Three-photon Rabi model with a Kerr term: can a converged truncation be trusted?

A doublet (σz = ±1, σ₊ = σ₋† = |↑⟩⟨↓|) couples to an untruncated oscillator a. In units of a's quantum,
H = a†a + σz + 0.008a†²a² + 0.08(a³ + a†³)(σ₊ + σ₋).
Among the states that H connects to |2,↓⟩ (two quanta), the lowest level seems to settle when a few are kept. Is that plateau the sector's ground energy?

Bounds are rounded outwards (lower ones down, upper ones up). Gaps and percentages come from the printed numbers, and the percentage for the plateau is rounded up.

a³σ₊ annihilates |2,↓⟩, and a†³σ₊ and a†³σ₋ alternately generate |2,↓⟩, |5,↑⟩, |8,↓⟩, |11,↑⟩, |14,↓⟩, …. In this chain d(n) = ⟨n|H|n⟩ and β(n) = ⟨n−1|H|n⟩², counting sites from 0.
|6j+2,↓⟩: d(2j) = (6j+2) − 1 + 0.008(6j+2)(6j+1) = 0.288j² + 6.144j + 1.016, β(2j) = 0.0064(6j+2)(6j+1)(6j).
|6j+5,↑⟩: d(2j+1) = (6j+5) + 1 + 0.008(6j+5)(6j+4) = 0.288j² + 6.432j + 6.16, β(2j+1) = 0.0064(6j+5)(6j+4)(6j+3).
Thus d = 1.016, 6.16, 7.448, 12.88, 14.456, 20.176, 22.04, 28.048, … and β = 0, 0.384, 2.1504, 6.336, 13.9776, 26.112, 43.776, 68.0064, ….

Cut after sites 1, 2, 3, 4, 6 and 8, the chain gives the upper bounds 0.94240291, 0.93750763, 0.93704265, 0.93699397, 0.93698705 and 0.93698690.

Further along, a flat wave of alternating sign has about this energy:
n | (d(n) + d(n+1))/2 | β(n+1) | β(n+2) | mean d minus both √β
2 | 10.164 | 6.336 | 13.9776 | 3.91
4 | 17.316 | 26.112 | 43.776 | 5.59
10 | 42.228 | 251.328 | 323.9424 | 8.38
20 | 95.268 | 1677.312 | 1924.4544 | 10.4
40 | 244.548 | 12201.6 | 13108.8384 | 19.6
100 | 1037.988 | 179802.624 | 185178.4704 | 184
200 | 3512.388 | 1410228.864 | 1431346.7904 | 1128
400 | 12781.188 | 11170153.344 | 11253859.4304 | 6084

For any weight q > 0, a link can lower the energy by at most qψ(n)² + (β/q)ψ(n−1)², by a completed square. So H ≥ diag R, with R(n) = d(n) − q(n) − β(n+1)/q(n+1) and q(0) = 0. The weights q(2j) = 0.008(6j+2)(6j+1) and q(2j+1) = 0.008(6j+5)(6j+4) give, for n ≥ 1,
R(2j) = 0.288j² + 6.144j + 1.016 − 0.008(6j+2)(6j+1) − 0.8(6j+3) = 1.2j − 1.4,
R(2j+1) = 0.288j² + 6.432j + 6.16 − 0.008(6j+5)(6j+4) − 0.8(6j+6) = 1.2j + 1.2.
So the lowest energy is E ≥ R(0) = −1.384.

Now keep up to 8 sites exact. Beyond site 7, R(n) ≥ R(8) = 3.4 ≥ x = 0.93697, so there the pivots of H − x, eliminated inwards by p(n) = d(n) − x − β(n+1)/p(n+1), are at least q(n). From q(8) = 5.2, rounding down:
p(7): 27.11103 − 99.84/5.2 → 7.91103
p(6): 21.10303 − 68.0064/7.91103 → 12.50662
p(5): 19.23903 − 43.776/12.50662 → 15.7388
p(4): 13.51903 − 26.112/15.7388 → 11.85994
p(3): 11.94303 − 13.9776/11.85994 → 10.76447
p(2): 6.51103 − 6.336/10.76447 → 5.92242
p(1): 5.22303 − 2.1504/5.92242 → 4.85993
p(0): 0.07903 − 0.384/4.85993 → 0.00001
All are positive, so E ≥ 0.93697. Each row below is a separate certificate, whose pivots keep more digits than the worked ones. With S = d(0) − E ≈ 0.0790:
last site kept | lower (pivots) | upper (chain cut there) | gap/S | time
1 | −0.20 (tail) | 0.95 | 15 | 4 ms
2 | −0.12 | 0.94 | 13 | 4 ms
3 | 0.9336 | 0.9371 | 0.044 | 4 ms
4 | 0.9345 | 0.9370 | 0.032 | 3 ms
6 | 0.9369789 | 0.9369871 | 1.0e-4 | 5 ms
7 | 0.93698632 | 0.93698692 | 7.6e-6 | 5 ms
(tail): set by the least R further out.

So the plateau is the lowest level, to within 0.0008% of S. The last trial state peaks on site 0, |2,↓⟩, with ⟨a†a⟩ ≈ 2.05 and ⟨σz⟩ ≈ −0.968 (uncertified). The first bound is short by 2938% of S.